# A lower bound from local energies: 6 electrons in 5 orbitals of BeCl⁺ at 2.15 Å

BeCl⁺, with its nuclei 2.15 Å apart along z. We keep 6 electrons in 5 atom-centred combinations of RHF/cc-pVDZ orbitals, and freeze the other 14. They are 1 = sp(Be→Cl), 2 = sp(Cl→Be), 3 = px(Cl), 4 = py(Cl), 5 = px(Be). Only the Coulomb integrals (pp|qq) and the larger exchange integrals (pq|pq) are kept, and the mean field of the others is included in h.

H = Σ h_pq E_pq + ½ Σ (pq|rs) (E_pq E_rs − δ_qr E_ps), where E_pq = a†_p↑ a_q↑ + a†_p↓ a_q↓. It is defined by these rounded integrals, in units of 5 millihartree, with h_pq = h_qp and (pq|rs) = (qp|rs) = (rs|pq). Any others are zero.
h11 = −418, h22 = −626, h33 = −577, h44 = −571, h55 = −325, h12 = −44, h35 = −11
(11|11) = 89, (11|22) = 69, (11|33) = 56, (11|44) = 58, (11|55) = 72, (22|22) = 129, (22|33) = 101, (22|44) = 99, (22|55) = 49, (33|33) = 107, (33|44) = 93, (33|55) = 43, (44|44) = 101, (44|55) = 44, (55|55) = 74
(15|15) = 12, (23|23) = 9, (24|24) = 9, (34|34) = 6

Proved bounds are rounded outwards, and the gaps between them come from the printed numbers. Means, estimates and other approximate numbers below are rounded one at a time, so a list of them can miss its exact total in the last digit, and one that shows as zero may just be small. The bounds and gains that are used to compare choices come from unrounded coefficients, so a proof with rounded ones can differ from them. Choices that are combined are tuned again together, so their gains do not simply add.

The aim is to bound the lowest energy E with three up and three down electrons from below, using only a guess at the sizes of the ground state's amplitudes.

## A trial state

For an upper bound use a Gutzwiller state ψ. Start from the determinant with these molecular orbitals, given as unnormalized combinations of orbitals 1 to 5:
two electrons in each of (7, 10, 0, 0, 0), (0, 0, 20, 0, 3) and (0, 0, 0, 1, 0)
Expand it in occupations of the original orbitals, and multiply each term by g_p for every doubly occupied p, with g = (0.85, 0.8, 0.7, 1, 0.7).
Let z1 be the number of electrons in orbital 1 minus one, m1 its up electrons minus its down electrons, and so on. Summing exactly over the determinants of ψ gives, after rounding,
⟨z⟩ ≈ (−0.26, 0.26, 0.91, 1.00, −0.91)
⟨z²⟩ ≈ (0.45, 0.45, 0.92, 1.00, 0.92)
The off-diagonal elements of h contribute −92.39 to its energy and the rest of H −2079.95, both rounded up, so E ≤ −2172.34.

## One square for each pair of determinants

Choose any positive number u_I for each determinant I. If H connects I and J by the element t, take the vector v = u_J |I⟩ ± u_I |J⟩, with the sign of t. The nonnegative operator |t| v v†/(u_I u_J) has that same element, and has |t| u_J/u_I and |t| u_I/u_J on its diagonal. Subtracting one of these for every such pair leaves a diagonal operator, with the values
e_I = H_II − Σ_J |H_IJ| u_J/u_I, summed over J ≠ I.
So E is at least the lowest of these local energies, which is Barta's inequality. The off-diagonal elements of H are the h_pq, for an electron that moves between p and q, and the exchange integrals (pq|pq), for two opposite spins that change places or a pair that moves. Measure the local energies from −2098, the lowest H_II, and write a determinant by what each orbital holds.

Taking every u = 1 gives Gershgorin's bound.

The lowest local energies are those of these determinants, and of any with the same sum:
|↑↓220⟩: 5 − 2·44 − 2·11 = −105
|02220⟩: 11 − 2·44 − 2·11 = −99
|02↑2↓⟩: 12 − 2·44 − 2·11 = −98
So E ≥ −2098 − 105 = −2203. The mean local energy, weighted by u², is about 59.92.
That mean is the energy of u itself when the signs are ignored, so no choice of u can give a bound above it.

## Improving the guess

Raising u for a determinant raises its own local energy and lowers its neighbours'. So u should grow where the local energy is lowest. Take u to be a product of factors g^f, like a Jastrow factor, where each f is a simple function of the occupations. These are the families to try:
- each orbital's charge: z1, z2, z3, z4, z5
- Gutzwiller factors: z1², z2², z3², z4², z5²
- spins across the strong hops: m1 m2
- charges across the strong hops: z1 z2
- both ends of a strong hop charged: z1² z2²
- other pairs of charges: z1 z4, z1 z5, z2 z3, z2 z4, z3 z4
- other coupled spins: m1 m5, m2 m3, m2 m4, m3 m4, m3 m5
A family is promising if it accounts for much of the variation in the local energy. So each round shows the share of its variance, weighted by u², that a least-squares fit gains from the family. But the bound depends only on the lowest local energies, so a family helps only if it tells those determinants from their neighbours. The last column is the lowest local energy with that family added, when all the g are tuned to make it highest (computed, not proved). We take the best by that column, for up to four rounds. After each choice we tune the g with a preference for values near 1, round them, and then adjust them in steps of 0.01 to raise the bound. That preference, as well as the rounding, can leave the bound below the value in the table.

## Round 1

| family | share of the variance | lowest local energy |
| --- | --- | --- |
| each orbital's charge | 85% | −93.1 |
| Gutzwiller factors | 14% | −101.6 |
| spins across the strong hops | 5% | −102.1 |
| charges across the strong hops | 2% | −102.1 |
| both ends of a strong hop charged | 1% | −102.1 |
| other pairs of charges | 57% | −88.5 |
| other coupled spins | 11% | −101.8 |

Take other pairs of charges. Tuning, rounding and adjusting the g gives
u = 1.19^(z1 z4) · 0.46^(z1 z5) · 1.44^(z2 z3) · 1.75^(z2 z4) · 3.99^(z3 z4)

The lowest local energies are those of these determinants, and of any with the same sum, where the ratios are shown rounded:
|↑↓220⟩: 5 − 44·1.0266 − 44·0.9741 − 22·0.2506 ≈ −88.54
|22200⟩: 67 − 9·10.8721 − 22·1.2746 − 12·1.4161 − 6·2.0914 ≈ −88.43
|↑220↓⟩: 77 − 9·7.678 − 44·1.021 − 11·2.771 − 12·1.000 − 6·1.477 ≈ −88.37
So E ≥ −2098 − 88.55 = −2186.55. The mean local energy, weighted by u², is about −6.95.

## Round 2

| family | share of the variance | lowest local energy |
| --- | --- | --- |
| each orbital's charge | 27% | −88.3 |
| Gutzwiller factors | 28% | −76.9 |
| spins across the strong hops | 8% | −77.3 |
| charges across the strong hops | 1% | −77.8 |
| both ends of a strong hop charged | 0% | −77.3 |
| other coupled spins | 29% | −88.2 |

Take Gutzwiller factors. Tuning, rounding and adjusting the g gives
u = 1.16^(z1 z4) · 0.5^(z1 z5) · 1.43^(z2 z3) · 2.14^(z2 z4) · 3.7^(z3 z4) · 0.8^(z1²) · 1.04^(z2²) · 1.06^(z3²) · 0.92^(z5²)

The lowest local energies are those of these determinants, and of any with the same sum, where the ratios are shown rounded:
|02220⟩: 11 − 88·0.9112 − 22·0.3876 ≈ −77.71
|02↑2↓⟩: 12 − 88·0.6515 − 11·2.5799 − 11·0.3686 ≈ −77.77
|20220⟩: 79 − 88·1.5854 − 12·0.7432 − 22·0.1982 − 9·0.3345 − 9·0.1110 ≈ −77.80
So E ≥ −2098 − 77.81 = −2175.81. The mean local energy, weighted by u², is about −17.05.

## Round 3

| family | share of the variance | lowest local energy |
| --- | --- | --- |
| each orbital's charge | 2% | −76.9 |
| spins across the strong hops | 8% | −76.9 |
| charges across the strong hops | 5% | −76.6 |
| both ends of a strong hop charged | 3% | −76.9 |
| other coupled spins | 7% | −76.6 |

None of these beats the previous table's best by more than 2 millihartree, so stop.

## Where the slack is

The bound is about 3.47 below the upper bound. In ψ the squares account for 2.91 of that, and local energies above the lowest for 0.55. Rounding accounts for the remaining 0.01. A perfect u would give about −2173.51 (computed, not proved), which is the lowest energy if every off-diagonal element of H is made negative. The rest of the way to E is the price of ignoring the signs, which can't all be favourable around every loop of moves.

## Result

So −2175.81 ≤ E ≤ −2172.34 is proved for this Hamiltonian. The window is 3.47 wide (about 17 millihartree). Diagonalizing in floating point gives E ≈ −2173.50, which isn't part of the proof.

# The same method for 4 electrons in 5 orbitals of ethylene beside beryllium dihydride, 3.40 Å apart

Ethylene beside beryllium dihydride, stacked in parallel 3.40 Å apart (atoms 1 to 6 are the first one's). Its heavy atoms lie in the yz plane. Bond lengths in Å: C1–C2 1.32; C1–H4 1.08. We keep 4 electrons in 5 atom-centred combinations of RHF/6-31G orbitals, and freeze the other 18. They are 1 = sp(C1→H4), 2 = s(H4), 3 = p(C1), 4 = p(C2), 5 = pz(Be). Only the Coulomb integrals (pp|qq) and the larger exchange integrals (pq|pq) are kept, and the mean field of the others is included in h. Off-diagonal elements of h that are smaller than 20 millihartree are dropped.

H = Σ h_pq E_pq + ½ Σ (pq|rs) (E_pq E_rs − δ_qr E_ps), where E_pq = a†_p↑ a_q↑ + a†_p↓ a_q↓. It is defined by these rounded integrals, in units of 5 millihartree, with h_pq = h_qp and (pq|rs) = (qp|rs) = (rs|pq). Any others are zero.
h11 = −375, h22 = −290, h33 = −336, h44 = −250, h55 = −101, h12 = −85, h34 = −30, h35 = 6, h45 = 6
(11|11) = 162, (11|22) = 100, (11|33) = 123, (11|44) = 63, (11|55) = 32, (22|22) = 164, (22|33) = 76, (22|44) = 46, (22|55) = 29, (33|33) = 122, (33|44) = 66, (33|55) = 33, (44|44) = 122, (44|55) = 33, (55|55) = 74
(13|13) = 14

The aim is to bound the lowest energy E with two up and two down electrons from below, using only a guess at the sizes of the ground state's amplitudes.

## A trial state

For an upper bound use a Gutzwiller state ψ. Start from the determinant with these molecular orbitals, given as unnormalized combinations of orbitals 1 to 5:
two electrons in each of (20, 17, 0, 0, 0) and (0, 0, 20, 20, −3)
Expand it in occupations of the original orbitals, and multiply each term by g_p for every doubly occupied p, with g = (0.85, 0.85, 0.65, 0.65, 0.85).
Summing exactly over the determinants of ψ gives, after rounding,
⟨z⟩ ≈ (0.14, −0.14, −0.02, −0.02, −0.97)
⟨z²⟩ ≈ (0.43, 0.43, 0.30, 0.30, 0.97)
The off-diagonal elements of h contribute −224.441 to its energy and the rest of H −742.539, both rounded up, so E ≤ −966.98.

## One square for each pair of determinants

The off-diagonal elements of H are the h_pq, for an electron that moves between p and q, and the exchange integrals (pq|pq), for two opposite spins that change places or a pair that moves. Measure the local energies from −791, the lowest H_II, and write a determinant by what each orbital holds.

Taking every u = 1 gives Gershgorin's bound.

The lowest local energies are those of these determinants, and of any with the same sum:
|↑↓↑↓0⟩: 0 − 2·85 − 2·30 − 2·6 = −242
|↑↓↓↑0⟩: 14 − 2·85 − 2·30 − 14 − 2·6 = −242
|20↑↓0⟩: 41 − 2·85 − 2·30 − 2·6 = −201
So E ≥ −791 − 242 = −1033. The mean local energy, weighted by u², is about −35.28.

## Improving the guess

Take u to be a product of factors g^f, like a Jastrow factor, where each f is a simple function of the occupations. These are the families to try:
- each orbital's charge: z1, z2, z3, z4, z5
- Gutzwiller factors: z1², z2², z3², z4², z5²
- spins across the strong hops: m1 m2, m3 m4
- charges across the strong hops: z1 z2, z3 z4
- both ends of a strong hop charged: z1² z2², z3² z4²
- other pairs of charges: z1 z3, z1 z4, z2 z3, z2 z4, z3 z5
- other coupled spins: m1 m3, m3 m5, m4 m5
The last column is the lowest local energy with that family added, when all the g are tuned to make it highest (computed, not proved).

## Round 1

| family | share of the variance | lowest local energy |
| --- | --- | --- |
| each orbital's charge | 44% | −231.5 |
| Gutzwiller factors | 16% | −204.5 |
| spins across the strong hops | 23% | −211.6 |
| charges across the strong hops | 28% | −216.7 |
| both ends of a strong hop charged | 5% | −213.6 |
| other pairs of charges | 14% | −242.0 |
| other coupled spins | 2% | −234.7 |

Take Gutzwiller factors. Tuning, rounding and adjusting the g gives
u = 0.95^(z1²) · 0.94^(z2²) · 1.05^(z3²) · 0.79^(z4²) · 3.44^(z5²)

The lowest local energies are those of these determinants, and of any with the same sum, where the ratios are shown rounded:
|↑↓↑↓0⟩: 0 − 170·0.8930 − 60·0.8295 − 6·0.3052 − 6·0.2297 ≈ −204.79
|↑↓↓↑0⟩: 14 − 170·0.8930 − 60·0.8295 − 14·1.0000 − 6·0.3052 − 6·0.2297 ≈ −204.79
|20↑0↓⟩: 95 − 170·1.1198 − 12·3.6120 − 30·1.3291 − 6·4.3544 ≈ −204.71
So E ≥ −791 − 204.79 = −995.79. The mean local energy, weighted by u², is about −32.25.

## Round 2

| family | share of the variance | lowest local energy |
| --- | --- | --- |
| each orbital's charge | 54% | −193.4 |
| spins across the strong hops | 12% | −204.5 |
| charges across the strong hops | 43% | −198.3 |
| both ends of a strong hop charged | 5% | −204.5 |
| other pairs of charges | 12% | −191.9 |
| other coupled spins | 3% | −204.5 |

Take other pairs of charges. Tuning, rounding and adjusting the g gives
u = 0.95^(z1²) · 0.94^(z2²) · 0.8^(z3²) · 0.81^(z4²) · 4.63^(z5²) · 1.47^(z1 z3) · 1.44^(z1 z4) · 1.76^(z2 z3) · 1.61^(z2 z4) · 1.01^(z3 z5)

The lowest local energies are those of these determinants, and of any with the same sum, where the ratios are shown rounded:
|↑↓↑↓0⟩: 0 − 170·0.893 − 30·0.654 − 30·0.642 − 6·0.175 − 6·0.173 ≈ −192.78
|↑↓↓↑0⟩: 14 − 170·0.893 − 30·0.654 − 30·0.642 − 14·1.000 − 6·0.175 − 6·0.173 ≈ −192.78
|↑↓↑0↓⟩: 68 − 85·0.998 − 85·0.799 − 12·3.667 − 6·5.716 − 30·0.988 ≈ −192.69
So E ≥ −791 − 192.78 = −983.78. The mean local energy, weighted by u², is about −5.50.

## Round 3

| family | share of the variance | lowest local energy |
| --- | --- | --- |
| each orbital's charge | 49% | −180.6 |
| spins across the strong hops | 12% | −191.9 |
| charges across the strong hops | 49% | −191.1 |
| both ends of a strong hop charged | 9% | −191.9 |
| other coupled spins | 3% | −191.9 |

Take each orbital's charge. Tuning, rounding and adjusting the g gives
u = 0.91^(z1²) · 0.9^(z2²) · 0.84^(z3²) · 0.78^(z4²) · 1.98^(z5²) · 1.51^(z1 z3) · 1.47^(z1 z4) · 1.73^(z2 z3) · 1.55^(z2 z4) · 1.03^(z3 z5) · 1.25^(z1) · 1.09^(z2) · 1.32^(z3) · 1.27^(z4) · 0.44^(z5)

The lowest local energies are those of these determinants, and of any with the same sum, where the ratios are shown rounded:
|↑↓↑↓0⟩: 0 − 85·0.93922 − 85·0.71417 − 30·0.66116 − 30·0.64929 − 6·0.14141 − 6·0.13648 ≈ −181.52
|↑↓↓↑0⟩: 14 − 85·0.93922 − 85·0.71417 − 30·0.66116 − 30·0.64929 − 14·1.00000 − 6·0.14141 − 6·0.13648 ≈ −181.52
|200↑↓⟩: 75 − 170·0.9293 − 6·6.1722 − 30·0.8882 − 6·4.3545 − 14·0.3726 − 6·0.5478 ≈ −181.29
So E ≥ −791 − 181.52 = −972.52. The mean local energy, weighted by u², is about −121.40.

## Round 4

| family | share of the variance | lowest local energy |
| --- | --- | --- |
| spins across the strong hops | 47% | −180.6 |
| charges across the strong hops | 0% | −180.6 |
| both ends of a strong hop charged | 1% | −180.6 |
| other coupled spins | 12% | −180.6 |

None of these beats the previous table's best by more than 2 millihartree, so stop.

## Where the slack is

The bound is about 5.54 below the upper bound. In ψ the squares account for 3.46 of that, and local energies above the lowest for 2.08. A perfect u would give about −967.68 (computed, not proved), which is the lowest energy if every off-diagonal element of H is made negative. The rest of the way to E is the price of ignoring the signs, which can't all be favourable around every loop of moves.

## Result

So −972.52 ≤ E ≤ −966.98 is proved for this Hamiltonian. The window is 5.54 wide (about 28 millihartree). Diagonalizing in floating point gives E ≈ −967.67, which isn't part of the proof.

# The same method for 4 electrons in 5 orbitals of ethylene beside beryllium dihydride, 2.20 Å apart

Ethylene beside beryllium dihydride, stacked in parallel 2.20 Å apart (atoms 1 to 6 are the first one's). Its heavy atoms lie in the yz plane. Bond lengths in Å: C1–C2 1.32; C1–H4 1.08. We keep 4 electrons in 5 atom-centred combinations of RHF/6-31G orbitals, and freeze the other 18. They are 1 = sp(C1→H4), 2 = s(H4), 3 = p(C1), 4 = p(C2), 5 = pz(Be). Only the Coulomb integrals (pp|qq) and the larger exchange integrals (pq|pq) are kept, and the mean field of the others is included in h. Off-diagonal elements of h that are smaller than 20 millihartree are dropped.

H = Σ h_pq E_pq + ½ Σ (pq|rs) (E_pq E_rs − δ_qr E_ps), where E_pq = a†_p↑ a_q↑ + a†_p↓ a_q↓. It is defined by these rounded integrals, in units of 5 millihartree, with h_pq = h_qp and (pq|rs) = (qp|rs) = (rs|pq). Any others are zero.
h11 = −376, h22 = −290, h33 = −339, h44 = −251, h55 = −146, h12 = −84, h15 = 5, h25 = 6, h34 = −31, h35 = 17, h45 = 17
(11|11) = 162, (11|22) = 100, (11|33) = 125, (11|44) = 63, (11|55) = 48, (22|22) = 166, (22|33) = 76, (22|44) = 46, (22|55) = 40, (33|33) = 126, (33|44) = 66, (33|55) = 50, (44|44) = 126, (44|55) = 50, (55|55) = 81
(13|13) = 14

The aim is to bound the lowest energy E with two up and two down electrons from below, using only a guess at the sizes of the ground state's amplitudes.

## A trial state

For an upper bound use a Gutzwiller state ψ. Start from the determinant with these molecular orbitals, given as unnormalized combinations of orbitals 1 to 5:
two electrons in each of (20, 17, 0, 0, −1) and (0, 0, 20, 20, −7)
Expand it in occupations of the original orbitals, and multiply each term by g_p for every doubly occupied p, with g = (0.85, 0.8, 0.65, 0.65, 0.85).
Summing exactly over the determinants of ψ gives, after rounding,
⟨z⟩ ≈ (0.15, −0.16, −0.08, −0.08, −0.84)
⟨z²⟩ ≈ (0.42, 0.42, 0.33, 0.33, 0.85)
The off-diagonal elements of h contribute −241.58 to its energy and the rest of H −738.87, both rounded up, so E ≤ −980.45.

## One square for each pair of determinants

The off-diagonal elements of H are the h_pq, for an electron that moves between p and q, and the exchange integrals (pq|pq), for two opposite spins that change places or a pair that moves. Measure the local energies from −794, the lowest H_II, and write a determinant by what each orbital holds.

Taking every u = 1 gives Gershgorin's bound.

The lowest local energies are those of these determinants, and of any with the same sum:
|↑↓↑↓0⟩: 0 − 2·84 − 2·31 − 2·17 − 6 − 5 = −275
|↑↓↓↑0⟩: 14 − 2·84 − 2·31 − 2·17 − 14 − 6 − 5 = −275
|20↑↓0⟩: 42 − 2·84 − 2·31 − 2·17 − 2·5 = −232
So E ≥ −794 − 275 = −1069. The mean local energy, weighted by u², is about −76.40.

## Improving the guess

Take u to be a product of factors g^f, like a Jastrow factor, where each f is a simple function of the occupations. These are the families to try:
- each orbital's charge: z1, z2, z3, z4, z5
- Gutzwiller factors: z1², z2², z3², z4², z5²
- spins across the strong hops: m1 m2, m3 m4
- charges across the strong hops: z1 z2, z3 z4
- both ends of a strong hop charged: z1² z2², z3² z4²
- other pairs of charges: z1 z3, z1 z4, z2 z3, z3 z5, z4 z5
- other coupled spins: m1 m3, m1 m5, m2 m5, m3 m5, m4 m5
The last column is the lowest local energy with that family added, when all the g are tuned to make it highest (computed, not proved).

## Round 1

| family | share of the variance | lowest local energy |
| --- | --- | --- |
| each orbital's charge | 36% | −246.4 |
| Gutzwiller factors | 17% | −229.2 |
| spins across the strong hops | 27% | −239.8 |
| charges across the strong hops | 30% | −249.5 |
| both ends of a strong hop charged | 5% | −246.9 |
| other pairs of charges | 7% | −275.0 |
| other coupled spins | 4% | −250.9 |

Take Gutzwiller factors. Tuning, rounding and adjusting the g gives
u = 1.06^(z1²) · 0.88^(z2²) · 0.96^(z3²) · 0.79^(z4²) · 1.58^(z5²)

The lowest local energies are those of these determinants, and of any with the same sum, where the ratios are shown rounded:
|↑↓↑↓0⟩: 0 − 168·0.9328 − 62·0.7584 − 17·0.6076 − 17·0.5000 − 5·0.6709 − 6·0.5570 ≈ −229.26
|↑↓↓↑0⟩: 14 − 168·0.9328 − 62·0.7584 − 14·1.0000 − 17·0.6076 − 17·0.5000 − 5·0.6709 − 6·0.5570 ≈ −229.26
|200↑↓⟩: 79 − 168·1.07204 − 34·1.24820 − 17·1.64583 − 31·0.82292 − 14·1.00000 − 6·1.79545 − 5·1.49057 ≈ −229.26
So E ≥ −794 − 229.26 = −1023.26. The mean local energy, weighted by u², is about −76.22.

## Round 2

| family | share of the variance | lowest local energy |
| --- | --- | --- |
| each orbital's charge | 43% | −212.1 |
| spins across the strong hops | 16% | −225.7 |
| charges across the strong hops | 43% | −216.9 |
| both ends of a strong hop charged | 5% | −221.7 |
| other pairs of charges | 9% | −210.3 |
| other coupled spins | 5% | −226.6 |

Take other pairs of charges. Tuning, rounding and adjusting the g gives
u = 0.89^(z2²) · 0.78^(z3²) · 0.86^(z4²) · 1.99^(z5²) · 1.1^(z1 z3) · 0.9^(z1 z4) · 1.34^(z2 z3) · 1.96^(z3 z5) · 2.02^(z4 z5)

The lowest local energies are those of these determinants, and of any with the same sum, where the ratios are shown rounded:
|↑↓0↑↓⟩: 78 − 84·1.08418 − 84·0.73060 − 17·2.55128 − 31·1.10256 − 17·1.66057 − 5·3.54582 − 17·0.43226 − 5·1.11684 ≈ −210.88
|↑020↓⟩: 104 − 62·1.9976 − 84·1.2319 − 17·1.6924 − 17·1.1806 − 6·3.0879 − 5·2.5067 − 5·1.5798 ≈ −211.13
|20200⟩: 124 − 168·1.23187 − 62·1.58587 − 34·0.76150 − 10·0.39893 ≈ −211.16
So E ≥ −794 − 211.16 = −1005.16. The mean local energy, weighted by u², is about −51.18.

## Round 3

| family | share of the variance | lowest local energy |
| --- | --- | --- |
| each orbital's charge | 46% | −194.5 |
| spins across the strong hops | 9% | −207.3 |
| charges across the strong hops | 45% | −205.6 |
| both ends of a strong hop charged | 0% | −205.0 |
| other coupled spins | 3% | −209.5 |

Take each orbital's charge. Tuning, rounding and adjusting the g gives
u = 0.94^(z1²) · 0.88^(z2²) · 1.12^(z3²) · 0.59^(z4²) · 0.76^(z5²) · 1.86^(z1 z3) · 0.97^(z1 z4) · 2.1^(z2 z3) · 1.12^(z3 z5) · 0.59^(z4 z5) · 1.71^(z1) · 1.49^(z2) · 1.43^(z3) · 0.75^(z4) · 0.36^(z5)

The lowest local energies are those of these determinants, and of any with the same sum, where the ratios are shown rounded:
|↑↓↑↓0⟩: 0 − 84·0.94934 − 84·0.72078 − 31·0.66371 − 31·0.65790 − 17·0.37263 − 17·0.37100 − 6·0.27976 − 5·0.26039 ≈ −196.88
|↑↓↓↑0⟩: 14 − 84·0.94934 − 84·0.72078 − 31·0.66371 − 31·0.65790 − 14·1.00000 − 17·0.37263 − 17·0.37100 − 6·0.27976 − 5·0.26039 ≈ −196.88
|200↑↓⟩: 79 − 168·0.933 − 17·2.387 − 17·1.720 − 31·0.917 − 6·1.906 − 17·0.336 − 14·0.159 − 5·0.283 ≈ −196.78
So E ≥ −794 − 196.89 = −990.89. The mean local energy, weighted by u², is about −132.14.

## Round 4

| family | share of the variance | lowest local energy |
| --- | --- | --- |
| spins across the strong hops | 48% | −192.7 |
| charges across the strong hops | 0% | −194.5 |
| both ends of a strong hop charged | 1% | −192.0 |
| other coupled spins | 15% | −193.4 |

Take both ends of a strong hop charged. Tuning, rounding and adjusting the g gives
u = 0.57^(z1²) · 0.51^(z2²) · 1.13^(z3²) · 0.59^(z4²) · 0.8^(z5²) · 1.72^(z1 z3) · 0.97^(z1 z4) · 1.94^(z2 z3) · 1.18^(z3 z5) · 0.63^(z4 z5) · 1.62^(z1) · 1.41^(z2) · 1.48^(z3) · 0.78^(z4) · 0.39^(z5) · 2.81^(z1² z2²) · 1.01^(z3² z4²)

The lowest local energies are those of these determinants, and of any with the same sum, where the ratios are shown rounded:
|↑↓↑↓0⟩: 0 − 84·0.9385 − 84·0.7110 − 31·0.6821 − 31·0.6647 − 17·0.3722 − 17·0.3688 − 6·0.1763 − 5·0.1715 ≈ −194.82
|↑↓↓↑0⟩: 14 − 84·0.9385 − 84·0.7110 − 31·0.6821 − 31·0.6647 − 14·1.0000 − 17·0.3722 − 17·0.3688 − 6·0.1763 − 5·0.1715 ≈ −194.82
|200↑↓⟩: 79 − 168·0.94467 − 17·2.38196 − 17·1.73223 − 31·0.90552 − 6·1.22758 − 17·0.33055 − 14·0.22176 − 5·0.17527 ≈ −194.68
So E ≥ −794 − 194.83 = −988.83. The mean local energy, weighted by u², is about −146.88.

## Where the slack is

The bound is about 8.38 below the upper bound. In ψ the squares account for 5.60 of that, and local energies above the lowest for 2.77. Rounding accounts for the remaining 0.01. A perfect u would make all the local energies equal, and give about −981.39 (computed, not proved), which is the lowest energy if every off-diagonal element of H is made negative. The rest of the way to E is the price of ignoring the signs, which can't all be favourable around every loop of moves.

## Result

So −988.83 ≤ E ≤ −980.45 is proved for this Hamiltonian. The window is 8.38 wide (about 42 millihartree). Diagonalizing in floating point gives E ≈ −981.28, which isn't part of the proof.